Temple and Schur bounds for Mn₄ as a square

Sites 1, 3 are Mn³⁺ (s = 2); sites 2, 4 are Mn²⁺ (s = 5/2). H = Σ J Sᵢ·Sⱼ over 4 bonds (model values, cm⁻¹):
J = 5 on 1–2
J = 4 on 2–3, 3–4
J = 3 on 1–4
Bound E(S), the lowest energy of total spin S, and find the ground state's spin.

Bounds are rounded outwards (lower ones down, upper ones up), and the squared elements w and the terms of Schur's sum are rounded up. Errors and differences come from the printed numbers.

With S(…) summing spins, H is H₀ = 4 S(1,3)·S(2,4) plus V = S₁·S₂ − S₁·S₄. If S(1,3) and S(2,4) have spins a and b, H₀ has Kambe's levels ε = −2 a(a+1) − 2 b(b+1) + 2 S(S+1). Piece by piece,
  S₁·S₂ ≥ −2×(5/2 + 1) = −7
  −S₁·S₄ ≥ −2×(5/2) = −5
So V ≥ −7 − 5 = −12.

By Weyl, a sector's nth level is at least its nth ε − 12; ρ is this bound for n = 2. Its first Kambe state has ⟨H⟩ = η ≥ E, where each bond of V adds J × projection factors × the dot product of the groups it joins. V's squared elements w to other states follow from 6j symbols, and only nonzero ones are listed. Temple gives E ≥ η − Σw/(ρ − η) if η < ρ. The Schur complement gives E ≥ L if L < ρ and Σ w/(ε − 12 − L) ≤ η − L.

S = 1, 13 multiplets: (a, b) = (4, 5) at ε = −96, (4, 4) at −76, (3, 4) at −60, (4, 3) at −60, …
  η = −96 + 1×(1/2)×(1/2)×(−24) − 1×(1/2)×(1/2)×(−24) = −96, and ρ = −88.
  To (4, 4) at −76: w = (1 + 1)²×11/36 < 1.223
  To (3, 4) at −60: w = (1 + 1)²×55/36 < 6.112
  Temple: E ≥ −96 − 7.335/8 ≥ −96.917.
  Schur: L = −96.397 works, as 1.223/8.397 + 6.112/24.397 ≤ 0.1457 + 0.2506 = 0.3963 ≤ 0.397.

S = 2, 18 multiplets: (a, b) = (4, 5) at ε = −88, (3, 5) at −72, (4, 4) at −68, (3, 4) at −52, …
  η = −88 + 1×(1/2)×(1/2)×(−22) − 1×(1/2)×(1/2)×(−22) = −88, and ρ = −84.
  To (4, 4) at −68: w = (1 + 1)²×7/8 = 3.5
  To (3, 4) at −52: w = (1 + 1)²×11/8 = 5.5
  Temple: E ≥ −88 − 9/4 ≥ −90.250.
  Schur: L = −88.629 works, as 3.5/8.629 + 5.5/24.629 ≤ 0.40561 + 0.22332 = 0.62893 ≤ 0.629.

S = 0, 5 multiplets: (a, b) = (4, 4) at ε = −80, (3, 3) at −48, (2, 2) at −24, (1, 1) at −8, …
  η = −80 + 1×(1/2)×(1/2)×(−20) − 1×(1/2)×(1/2)×(−20) = −80, and ρ = −60.
  To (3, 3) at −48: w = (1 + 1)²×20/7 < 11.429
  Temple: E ≥ −80 − 11.429/20 ≥ −80.572.
  Schur: L = −80.556 works, as 11.429/20.556 ≤ 0.556 ≤ 0.556.

S = 3, 20 multiplets: (a, b) = (4, 5) at ε = −76, (3, 5) at −60, (4, 4) at −56, (2, 5) at −48, …
  η = −76 + 1×(1/2)×(1/2)×(−19) − 1×(1/2)×(1/2)×(−19) = −76, and ρ = −72.
  To (4, 4) at −56: w = (1 + 1)²×13/8 = 6.5
  To (3, 4) at −40: w = (1 + 1)²×65/56 < 4.643
  Temple: E ≥ −76 − 11.143/4 ≥ −78.786.
  Schur: L = −76.916 works, as 6.5/8.916 + 4.643/24.916 ≤ 0.7291 + 0.1864 = 0.9155 ≤ 0.916.

Diagonalization certifies −96.232252 ≤ E(1) ≤ −96.232251. Errors from that upper end, relative to η − E ≈ −96 + 96.232251 = 0.232251, with Schur and Ritz keeping the lowest Kambe states exactly:
  Weyl: ≥ −108 (5067%)
  Temple: ≥ −96.917 (295%)
  1 state: ≥ −96.397 (71%), ≤ −96 (100%)
  2 states: ≥ −96.313 (35%), ≤ −96.060 (74%)
  4 states: ≥ −96.23302 (0.33%), ≤ −96.2292 (1.3%)
  5 states: ≥ −96.23258 (0.14%), ≤ −96.2307 (0.67%)
  10 states: ≥ −96.232252 (<0.01%), ≤ −96.232251 (<0.01%)

For other spins Weyl gives E(4) ≥ −72 from (4, 5), E(5) ≥ −52 from (4, 5), E(6) ≥ −28 from (4, 5), and no less for the rest. So S = 1 is lowest, by between −88.629 + 96.232251 = 7.603251 and −88 + 96.232252 = 8.232252 cm⁻¹.